Free energy of the hard-core lattice gas on the king's-move lattice

The infinite king's-move lattice has a site at each integer (x,y). Bonds join sites that differ by (1,0), (0,1), (1,−1) or (1,1). Each site holds n = 0 or 1 particles. The Boltzmann weight has a factor (1 − nᵢnⱼ) for each bond and 3^nᵢ for each site. Bound κ = lim Z^(1/N), where Z sums these weights on a rectangle of N sites with free boundaries. The free energy per site is −kT ln κ.

Bounds are rounded outwards (lower ones down, upper ones up). Gaps and percentages come from the printed numbers.

Let λₙ and μₙ be the growth factors of Z per row on an open strip and on a cylinder, with rows of n sites. Building Z column by column instead uses a matrix S that is symmetric, because the weights are mirror symmetric. Rayleigh's principle for S, with half of a strip as trial vector, gives κ^(n−m) ≥ λₙ/λₘ for odd m < n, and tr Sⁿ gives κⁿ ≤ μₙ for even n (Calkin–Wilf).

Each growth factor is the top eigenvalue of a transfer matrix T. Rows equivalent under spatial symmetry form one class, as do those joined by a slash, which continue alike. Entry (i, j) sums the weights of all rows of class j that can follow one of class i. Rows that are forbidden, or that nothing can follow, are left out.

Strip of 1, on 0, 1: T = [1 3; 1 0], so λ₁ = (1 + √13)/2 ≈ 2.3028.
Strip of 2, on 00, 01: T = [1 6; 1 0], so λ₂ = 3. Closing it changes nothing, so μ₂ = λ₂.
Strip of 3, on 000, 001, 010/101: T = [1 6 12; 1 3 0; 1 0 0] has the characteristic factor x³ − 4x² − 15x + 36, so λ₃ ≈ 5.5350.
Cylinder of 3, on 000, 001: T = [1 9; 1 0], so μ₃ = (1 + √37)/2 ≈ 3.5414.
Strip of 4, on 0000, 0001, 0010, 0101/1001: T = [1 6 6 27; 1 3 3 0; 1 3 0 0; 1 0 0 0] maps (32, 11, 8, 4) to (254, 89, 65, 32), so 254/32 ≤ λ₄ ≤ 65/8. Numerically, λ₄ ≈ 8.0204.
Cylinder of 4, on 0000, 0001, 0101: T = [1 12 18; 1 3 0; 1 0 0] has the characteristic factor x³ − 4x² − 27x + 54, so μ₄ ≈ 6.8022.
Strip of 5, on 00000, 00001, 00010, 00100, 00101, 01001/01010/10101, 10001: T = [1 6 6 3 18 54 9; 1 3 3 3 9 0 0; 1 3 3 0 0 0 0; 1 6 0 0 0 0 9; 1 3 0 0 0 0 0; 1 0 0 0 0 0 0; 1 0 0 3 0 0 0] maps (95, 36, 19, 32, 15, 7, 14) to (1295, 491, 260, 437, 203, 95, 191), so 203/15 ≤ λ₅ ≤ 260/19. Numerically, λ₅ ≈ 13.622.
Strip of 6, on 000000, 000001, 000010, 000100, 000101, 001001/001010, 010001, 010010/010101/100101, 100001: T = [1 6 6 6 18 36 18 117 9; 1 3 3 6 9 18 0 0 0; 1 3 3 3 9 0 0 0 0; 1 6 3 0 0 0 9 0 9; 1 3 3 0 0 0 0 0 0; 1 3 0 0 0 0 0 0 0; 1 0 0 3 0 0 0 0 0; 1 0 0 0 0 0 0 0 0; 1 0 0 6 0 0 0 0 0] maps (269, 97, 63, 76, 36, 27, 24, 13, 35) to (5573, 2015, 1301, 1571, 749, 560, 497, 269, 725), so 1301/63 ≤ λ₆ ≤ 749/36. Numerically, λ₆ ≈ 20.725.
Cylinder of 6, on 000000, 000001, 000101, 001001/010101: T = [1 18 54 81; 1 9 9 0; 1 3 0 0; 1 0 0 0] maps (83, 22, 9, 5) to (1370, 362, 149, 83), so 362/22 ≤ μ₆ ≤ 83/5. Numerically, μ₆ ≈ 16.504.
Cylinder of 8, on 00000000, 00000001, 00000101, 00001001, 00010001, 00010101, 00100101/01010101: T = [1 24 72 72 36 216 378; 1 15 27 18 9 27 0; 1 9 9 0 0 0 0; 1 6 0 0 0 0 0; 1 6 0 0 9 0 0; 1 3 0 0 0 0 0; 1 0 0 0 0 0 0] maps (206, 55, 22, 13, 17, 9, 5) to (8492, 2255, 899, 536, 689, 371, 206), so 689/17 ≤ μ₈ ≤ 536/13. Numerically, μ₈ ≈ 41.043.

Each eigenvalue lies between a Rayleigh quotient and the largest ratio (Tv)ᵢ/vᵢ of a positive vector (Collatz–Wielandt), and what follows uses those enclosures unrounded, or the exact values. The table skips some odd n, takes the best m, and gives the least gap so far in ln κ over the estimated entropy, Δ ≈ 0.28 per site.
n | m | κ ≥ | κ ≤ | gap/Δ | time
2 | 1 | 1.3027 | 1.7321 | 102% | <0.01 s
3 | 1 | 1.5503 | – | 40% | <0.01 s
4 | 1 | 1.5158 | 1.6150 | 15% | <0.01 s
5 | 3 | 1.5687 | – | 10% | <0.01 s
6 | 3 | 1.5528 | 1.5957 | 6.1% | <0.01 s
8 | 5 | 1.5713 | 1.5910 | 4.4% | <0.01 s
10 | 7 | 1.5805 | 1.5896 | 2.1% | 0.01 s
12 | 9 | 1.5849 | 1.5892 | 0.97% | 0.03 s
14 | 11 | 1.5870 | 1.5890 | 0.45% | 0.1 s
15 | 13 | 1.58836 | – | 0.14% | 0.09 s
16 | 13 | 1.58801 | 1.58894 | 0.13% | 0.6 s

Parity matters here: λ₃/λ₂ = 1.845 exceeds κ and μ₃^(1/3) = 1.524 is below κ. The trial vector may also weight the states 0, 1 along each side of the strip: (3, 1) lifts √(λ₃/λ₁) from 1.5503 to 1.5856, and (3, 1) lifts √(λ₅/λ₃) from 1.56879 to 1.58877.

Altogether 1.58877 ≤ κ ≤ 1.58894, so 0.46296 ≤ ln κ ≤ 0.46307. Averaging each interaction independently, like Pauling, gives κ ≈ 4 × (7/16)² × 49/256 = 0.14655, whose logarithm lies 851% of Δ below the lower bound.